Two-electron density-matrix bounds for the methylenecyclopropene radical cation (C₄H₄⁺), (5e, 6o)

The model geometry is planar C2v, with these bond lengths in Å: C1–C2 1.41; C2–C3, C2–C4 1.39; C3–C4 1.36; C1–H1, C1–H2 1.09; C3–H3, C4–H4 1.09. Angles: H1–C1–C2 120°, H3–C3–C2 150°. H is the Coulomb Hamiltonian of 5 electrons in the 6 natural orbitals of a ²B₁ CASSCF/cc-pVDZ solution, with 11 inner orbitals (7 a₁, 4 b₂) kept full. This finite model is defined by its integrals in double precision, and its lower bounds say nothing about the continuum.

Orbitals (C2v labels; main atomic weights):
1 (a₁): σ(C3–C4); C3/C4 2p 84%, C3/C4 2s 13%
2 (b₁): π(C–C); C2/C3/C4 2p 97%
3 (b₁): mixed π; C1 2p 78%, C3/C4 2p 12%
4 (a₂): π*(C3–C4); C3/C4 2p 98%
5 (b₂): σ*(C3–C4); C3/C4 2p 62%, C3/C4 2s 31%
6 (b₁): π*(C–C); C2 2p 57%, C3/C4 2p 21%

The determinant Φ with occupations |221000⟩ and unpaired spins up lies at −153.4461 hartree. E is H's lowest doublet eigenvalue, in millihartree (mEh) from there, and −E will be called the correlation energy. How closely does each positivity condition bound E, and what does it forbid?

Energy bounds are rounded outwards (lower ones down, upper ones up). The gaps and percentages that follow come from the printed numbers, and are rounded down where marked ≥.

⟨H⟩ is linear in the one- and two-electron density matrices (the moments), so its minimum under conditions that every state obeys is a lower bound, here certified in interval arithmetic. The minimizing moments are called the optimum. With annihilators a, occupations n = a†a and their total N, ⟨B†B⟩ ≥ 0 for any linear combination B of monomials aa (D), a†a† (Q) or a†a (G). For aaa (T1) or a†aa (T2), the three-electron terms cancel in ⟨B†B + BB†⟩ ≥ 0. With S_z = S = 1/2, the sum rules are ⟨X(N↑ − 3)⟩ = ⟨X(N↓ − 2)⟩ = ⟨XS₊⟩ = 0 for X = 1 or a†a. They fix 3 ↑↑, 6 ↑↓ and 1 ↓↓ electron pairs, and 3, 12 and 6 hole pairs. The 276 distinct moments fill blocks of these sizes.
operators | A₁ | A₂ | B₁ | B₂
D, Q, ΔS_z = 0 | 12 | 8 | 8 | 8
D, Q, ΔS_z = ±1 | 3 | 4 | 4 | 4
G, ΔS_z = 0 | 24 | 16 | 16 | 16
G, ΔS_z = ±1 | 12 | 8 | 8 | 8
T1, ΔS_z = ±1/2 | 23 | 23 | 21 | 23
T1, ΔS_z = ±3/2 | 6 | 6 | 2 | 6
T2, ΔS_z = ±1/2 | 75 | 75 | 81 | 75
T2, ΔS_z = ±3/2 | 23 | 23 | 21 | 23

H couples Φ by V = 179 mEh to a function with occupations |111110⟩ that lies Δ = 1601 above it, so those two alone reach about Δ/2 − √(V² + Δ²/4) = −20. Full CI (57 ²B₁ functions) gives a state Ψ with the leading weights |221000⟩ 0.960, |111110⟩ 0.0092, |201200⟩ 0.0087, |201002⟩ 0.0066, |021020⟩ 0.0058, |211001⟩ 0.0036 and occupations 1.976, 1.949, 0.999, 0.033, 0.023, 0.020. Ψ proves E ≤ −55.5935 and is numerically exact, so a lower bound's gap to that is its own slack. Among cheaper upper bounds, CISD (23 functions) gives −54.02, CISDT (46 functions) gives −54.78 and CISDTQ (56 functions) gives −55.5934, with excitations counted by orbital occupations.

In the ladder, Pauli caps each spin orbital at one electron. An eigenvalue is the least value of a condition's mean square over B with coefficients of norm 1, and the last column has those below −10⁻⁵ of the next two conditions, at each optimum.
conditions | E ≥ | gap | gap over −E | seconds | eigenvalues
D | −923 | 867.4065 | 1560% | 0.03 | Q −1.5, G −3.8
D+Pauli | −625 | 569.4065 | 1024% | 0.03 | Q −0.98, G −2.3
DQ | −165.0 | 109.4065 | 197% | 0.05 | G −0.30, T1 −0.13
DG | −60.03 | 4.4365 | 8.0% | 0.08 | Q −0.014, T1 −0.014
DQG | −58.56 | 2.9665 | 5.3% | 0.1 | T1 −0.0045, T2 −0.0070
DQG+T1 | −56.594 | 1.0005 | 1.8% | 0.2 | T2 −0.0011
DQG+T2 | −55.7089 | 0.1154 | 0.21% | 0.8 | –
DQG+T1+T2 | −55.7075 | 0.1140 | 0.21% | 0.9 | –

D alone lets orbital 1 [σ(C3–C4)] hold 2.49 electrons, and Pauli closes 34% of the D gap.

The D+Pauli optimum violates Q, for example on orbital 1 [σ(C3–C4)]. For B = a†₁↑a†₁↓, B†B = (1−n₁↑)(1−n₁↓) = 1 − n₁↑ − n₁↓ + n₁↑n₁↓ has the mean 0.007 in Ψ, but −0.967 in that optimum. In all, Q closes 81% of the D+Pauli gap. Imposing this inequality alone gives E ≥ −445, or 39% of the gain from Q.

The DQ optimum violates G, for example on orbitals 1 [σ(C3–C4)], 2 [π(C–C)], 4 [π*(C3–C4)] and 5 [σ*(C3–C4)]. Take B₁ = a†₅↑a₁↑, B₂ = a†₂↓a₄↓ and B₃ = a†₂↑a₄↑.
rounded mean of | Ψ | DQ
B₁†B₁ = n₁↑(1−n₅↑) = n₁↑ − n₁↑n₅↑ | 0.988 | 0.946
B₂†B₂ = (1−n₂↓)n₄↓ = n₄↓ − n₂↓n₄↓ | 0.015 | 0.048
B₃†B₃ = (1−n₂↑)n₄↑ = n₄↑ − n₂↑n₄↑ | 0.014 | 0.044
B₁†B₂ = a†₁↑a₅↑a†₂↓a₄↓ = −a†₁↑a†₂↓a₅↑a₄↓ | −0.052 | −0.217
B₁†B₃ = a†₁↑a₅↑a†₂↑a₄↑ = −a†₁↑a†₂↑a₅↑a₄↑ | −0.039 | −0.212
B₂†B₃ = a†₄↓a₂↓a†₂↑a₄↑ = −a†₂↑a†₄↓a₄↑a₂↓ | 0.004 | −0.001
For B = B₁ + 2B₂ + 2B₃, the last column gives ⟨B†B⟩ = 0.946 + 4×0.048 + 4×0.044 − 4×0.217 − 4×0.212 − 8×0.001 = −0.410, against 0.772 in Ψ. In all, G closes 97% of the DQ gap. Imposing this 3×3 block alone gives E ≥ −160.5, or 4.2% of the gain from G. All of G on these 4 orbitals gives E ≥ −92.1, or 68% of that gain.

The DG optimum violates Q, for example on orbitals 1 [σ(C3–C4)] and 5 [σ*(C3–C4)]. Take B₁ = a†₅↑a†₅↓ and B₂ = a†₁↑a†₁↓.
rounded mean of | Ψ | DG
B₁†B₁ = (1−n₅↑)(1−n₅↓) = 1 − n₅↑ − n₅↓ + n₅↑n₅↓ | 0.9832 | 0.9833
B₂†B₂ = (1−n₁↑)(1−n₁↓) = 1 − n₁↑ − n₁↓ + n₁↑n₁↓ | 0.0066 | 0.0063
B₁†B₂ = a₅↓a₅↑a†₁↑a†₁↓ = a†₁↑a†₁↓a₅↓a₅↑ | −0.0771 | −0.0871
In the last column the cross term's size exceeds the Cauchy–Schwarz limit √(0.9833×0.0063) = 0.0787. For B = B₁ + 9B₂, ⟨B†B⟩ = 0.9833 + 81×0.0063 − 18×0.0871 = −0.0742, against 0.1300 in Ψ. In all, Q closes 33% of the DG gap. Imposing this 2×2 block alone gives E ≥ −59.94, or 6.1% of the gain from Q. All of Q on these 2 orbitals gives E ≥ −59.94, or 6.1% of that gain.

The DQG optimum violates T1, for example on orbitals 1 [σ(C3–C4)], 4 [π*(C3–C4)] and 5 [σ*(C3–C4)]. Take B₁ = a₅↑a₄↑a₁↓ and B₂ = a₅↑a₄↓a₁↑ (braces are anticommutators).
rounded mean of | Ψ | DQG
{B₁†, B₁} = n₁↓n₄↑n₅↑ + (1−n₁↓)(1−n₄↑)(1−n₅↑) = 1 − n₁↓ − n₄↑ − n₅↑ + n₁↓n₄↑ + n₁↓n₅↑ + n₄↑n₅↑ | 0.0035 | 0.0024
{B₂†, B₂} = n₁↑n₄↓n₅↑ + (1−n₁↑)(1−n₄↓)(1−n₅↑) | 0.0009 | 0.0003
{B₁†, B₂} = [n₅↑ + (1−n₅↑)]a†₁↓a†₄↑a₄↓a₁↑ = a†₁↓a†₄↑a₄↓a₁↑ | 0.0014 | 0.0038
In the last column the cross term's size exceeds the Cauchy–Schwarz limit √(0.0024×0.0003) = 0.0008. For B = B₁ − B₂, ⟨B†B + BB†⟩ = 0.0024 + 0.0003 − 2×0.0038 = −0.0049, against 0.0016 in Ψ. In all, T1 closes 66% of the DQG gap. Imposing this 2×2 block alone gives E ≥ −58.40, or 8.1% of the gain from T1. All of T1 on these 3 orbitals gives E ≥ −58.38, or 9.2% of that gain.

The DQG optimum violates T2, for example on orbitals 1 [σ(C3–C4)], 2 [π(C–C)], 4 [π*(C3–C4)] and 5 [σ*(C3–C4)]. Take B₁ = a†₄↓a₅↓a₅↑ and B₂ = a†₂↓a₅↓a₁↑.
rounded mean of | Ψ | DQG
{B₁†, B₁} = (1−n₄↓)n₅↑n₅↓ + n₄↓(1−n₅↑)(1−n₅↓) = n₄↓ − n₄↓n₅↑ − n₄↓n₅↓ + n₅↑n₅↓ | 0.0170 | 0.0193
{B₂†, B₂} = n₁↑(1−n₂↓)n₅↓ + (1−n₁↑)n₂↓(1−n₅↓) | 0.0037 | 0.0001
{B₁†, B₂} = [n₅↓ + (1−n₅↓)]a†₂↓a†₅↑a₄↓a₁↑ = a†₂↓a†₅↑a₄↓a₁↑ | −0.0071 | −0.0077
In the last column the cross term's size exceeds the Cauchy–Schwarz limit √(0.0193×0.0001) = 0.0014. For B = B₁ + 2B₂, ⟨B†B + BB†⟩ = 0.0193 + 4×0.0001 − 4×0.0077 = −0.0111, against 0.0034 in Ψ. In all, T2 closes 96% of the DQG gap. Imposing this 2×2 block alone gives E ≥ −58.47, or 3.2% of the gain from T2. All of T2 on these 4 orbitals gives E ≥ −57.80, or 27% of that gain.

The DQG+T1 optimum violates T2, for example on orbitals 1 [σ(C3–C4)], 4 [π*(C3–C4)] and 5 [σ*(C3–C4)]. Take B₁ = a†₁↓a₄↑a₁↑ and B₂ = a†₅↓a₅↑a₄↑.
rounded mean of | Ψ | DQG+T1
{B₁†, B₁} = n₁↑(1−n₁↓)n₄↑ + (1−n₁↑)n₁↓(1−n₄↑) = n₁↓ − n₁↑n₁↓ + n₁↑n₄↑ − n₁↓n₄↑ | 0.00671 | 0.00716
{B₂†, B₂} = n₄↑n₅↑(1−n₅↓) + (1−n₄↑)(1−n₅↑)n₅↓ | 0.00323 | 0.00261
{B₁†, B₂} = −[n₄↑ + (1−n₄↑)]a†₁↑a†₅↓a₅↑a₁↓ = −a†₁↑a†₅↓a₅↑a₁↓ | 0.00464 | 0.00474
In the last column the cross term's size exceeds the Cauchy–Schwarz limit √(0.00716×0.00261) = 0.00432. For B = B₁ − 2B₂, ⟨B†B + BB†⟩ = 0.00716 + 4×0.00261 − 4×0.00474 = −0.00136, against 0.00107 in Ψ. In all, T2 closes 89% of the DQG+T1 gap. Imposing this 2×2 block alone gives E ≥ −56.555, or 4.4% of the gain from T2. All of T2 on these 3 orbitals gives E ≥ −56.489, or 12% of that gain.

The optima's moments, here and above, are uncertified. In this selection, n with no arrow counts both spins, and S is an orbital's spin.
rounded mean of | Ψ | DQG+T1+T2 | DQG+T1 | DQG | DQ
n₁ | 1.976 | 1.976 | 1.974 | 1.970 | 1.889
n₂ | 1.949 | 1.949 | 1.948 | 1.947 | 1.881
n₃ | 0.999 | 0.999 | 0.998 | 0.997 | 0.990
n₄ | 0.033 | 0.033 | 0.035 | 0.039 | 0.111
n₅ | 0.023 | 0.023 | 0.024 | 0.025 | 0.100
n₆ | 0.020 | 0.020 | 0.020 | 0.022 | 0.029
a†₄↑a†₄↓a₂↓a₂↑ | −0.093 | −0.093 | −0.094 | −0.097 | −0.187
a†₆↑a†₆↓a₂↓a₂↑ | −0.080 | −0.081 | −0.081 | −0.084 | −0.118
a†₅↑a†₅↓a₁↓a₁↑ | −0.077 | −0.078 | −0.080 | −0.082 | −0.210
S₁·S₅ | −0.007 | −0.007 | −0.007 | −0.007 | 0.000
S₂·S₄ | −0.006 | −0.006 | −0.006 | −0.005 | 0.003

So −55.7075 ≤ E ≤ −55.5935. CISD provably holds at least 54.02/58.56 ≥ 92.2% of the correlation energy by DQG, and 54.02/55.7075 ≥ 96.9% by DQG+T1+T2.